Certified bond orders and charges of a C₉H₉ anion with one pentagon in the Pariser–Parr–Pople model

The neutral parent is C₉H₉, with the SMILES [CH2]C1=CC(C=C)=CC1=C. Its nine carbons, numbered in that order, have one π orbital each, and the nine bonds are 1–2–3–4–5–6, 7–8–9, 2–8 and 4–7. The Hamiltonian is H = −t Σ hᵢⱼ + U Σ nᵢ↑nᵢ↓ + Σ Vᵢⱼ(nᵢ − 1)(nⱼ − 1), where hᵢⱼ = Σσ (c†ᵢσ cⱼσ + h.c.) hops along a bond. Here t = 2.4 eV and U = 11.26 eV. The geometry is idealized as flat, with bonds of 1.4 Å, regular rings, radial bonds from the rings and 120° angles in the chains; 7–4–5–6 is trans. The last sum has each pair of atoms once. At r Å apart, Vᵢⱼ is Ohno's form U/√(1 + (Ur/14.4)²) rounded to 0.01 eV, which at the shortest distances gives 7.59 eV at 1.40 Å, 5.54 eV at 2.265 Å and 5.25 eV at 2.425 Å.

Consider the lowest state of this finite lattice model with 10 π electrons and total spin S = Sᶻ = 0, or the equal mixture if there are several. We bound its expectation values of 12 local operators X, such as h₅₆, n₇, n₅↑n₅↓ and S₅·S₆. A bond's order is ⟨hᵢⱼ⟩/2.

Bounds are rounded outwards (lower ones down, upper ones up, after a tiny safety margin that can shift even round values). Ratios and percentages come from the printed numbers.

The Hückel levels are −5.513, −3.584, −2.400, −1.536, 0, 1.112, 2.400, 4.721 and 4.800 eV, so 10 free electrons close a shell below a gap of 1.112 eV. Atom by atom, the frontier orbitals are (0.50, 0, −0.50, 0, 0, 0, 0.50, 0, −0.50) at 0 eV and (0.52, −0.24, −0.17, 0.32, 0.19, −0.40, −0.17, −0.24, 0.52) at 1.112 eV. A Lanczos vector of spin 0 over 15,876 determinants shows that the lowest singlet has ⟨H⟩ ≤ −9.5953 eV, against −8.4563 eV for the best determinant found, a correlation energy of 1.1390 eV. So that singlet's ⟨X⟩ lies between the least and greatest values over all moments that obey its ceiling on ⟨H⟩, make ⟨A†B⟩ a positive semidefinite matrix, and have ⟨A†Z⟩ = 0 for Z = Σnᵢ − 10 and the total Sᶻ and S⁺. They are also invariant under spin rotations. A and B run over 1, cᵢσ, nᵢ, nᵢ↑nᵢ↓, cᵢ↑cᵢ↓ and the spins Sᵢ and the families below, together with adjoints, spin-rotated images and i ↔ j.

level | added | moments | ⟨H⟩ ≥ | room under the ceiling | room/correlation energy | seconds for all X
1 | nᵢ↓cᵢ↑ on the 9 atoms | 378 | −13.2241 | 3.6288 | 319% | 5.3
2 | c†ᵢσ cⱼσ′ and cᵢσ cⱼσ′ on the 9 bonds | 810 | −11.1548 | 1.5595 | 137% | 25
3 | Sᶻᵢcⱼ↑ + S⁻ᵢcⱼ↓ on the 9 bonds; nᵢcⱼ↑ on the 9 bonds | 1710 | −10.3821 | 0.7868 | 69% | 140
4 | stationarity conditions, ⟨[H, A†B]⟩ = 0, true of any eigenstate, for A and B of the form cᵢ↑ or nᵢ↓cᵢ↑ | 1845 | −10.3802 | 0.7849 | 69% | 170

Each end of each interval on ⟨X⟩ has its own verified certificate.

X | free electrons | level 1 | level 2 | level 3 | level 4 | trial state
h₁₂ | 1.500 | [−0.57, 2.01] | [0.20, 1.92] | [0.557, 1.825] | [0.559, 1.800] | 1.360
h₂₃ | 1.052 | [−0.70, 1.98] | [0.08, 1.77] | [0.346, 1.620] | [0.373, 1.610] | 1.050
h₂₈ | 0.714 | [−0.74, 1.84] | [−0.13, 1.52] | [0.100, 1.345] | [0.107, 1.341] | 0.682
h₃₄ | 1.203 | [−0.67, 1.99] | [0.18, 1.79] | [0.444, 1.636] | [0.462, 1.597] | 1.182
h₅₆ | 1.813 | [−0.33, 2.01] | [0.52, 2.00] | [0.934, 1.973] | [0.935, 1.958] | 1.718
h₅₆ − h₂₈ | 1.099 | [−1.34, 2.51] | [−0.46, 1.84] | [−0.007, 1.655] | [−0.004, 1.642] | 1.036
n₅ | 0.995 | [0.19, 1.86] | [0.43, 1.61] | [0.569, 1.384] | [0.836, 1.225] | 0.947
n₇ | 1.317 | [0.26, 1.96] | [0.57, 1.77] | [0.760, 1.640] | [0.900, 1.504] | 1.267
n₅↑n₅↓ | 0.248 | [−0.01, 0.89] | [−0.01, 0.65] | [0.017, 0.459] | [0.056, 0.374] | 0.163
n₇↑n₇↓ | 0.434 | [−0.01, 0.96] | [−0.01, 0.78] | [0.041, 0.664] | [0.075, 0.578] | 0.362
S₂·S₈ | −0.048 | [−0.67, 0.67] | [−0.44, 0.25] | [−0.296, 0.090] | [−0.295, 0.089] | −0.059
S₅·S₆ | −0.308 | [−0.75, 0.75] | [−0.67, 0.07] | [−0.609, −0.094] | [−0.605, −0.100] | −0.416

No level proves that bond 5–6 has a higher order than 2–8, that the interaction lowers ⟨n₅↑n₅↓⟩, that the interaction lowers ⟨S₅·S₆⟩, that atom 7 has a negative π charge or that atom 5 has a positive π charge, as in the trial state. Subtracting level 4's intervals of h₅₆ and h₂₈ would give [−0.406, 1.851], 1.37 times as wide as bounding the difference itself. Stationarity narrows the intervals by 1% for S₂·S₈ up to 52% for n₅.

A worse trial state raises the ceiling. At level 3 the interval for h₂₈ then grows like this:

ceiling raised by | room | interval | width/√room
0 | 0.7868 | [0.100, 1.345] | 1.4
0.8 | 1.5868 | [−0.215, 1.552] | 1.4
2 | 2.7868 | [−0.561, 1.738] | 1.4
10 | 10.7868 | [−1.684, 2.001] | 1.1

From the first row to the third, the width goes as the room to the power 0.48, near the ½ expected if the least energy at fixed ⟨X⟩ is quadratic in ⟨X⟩.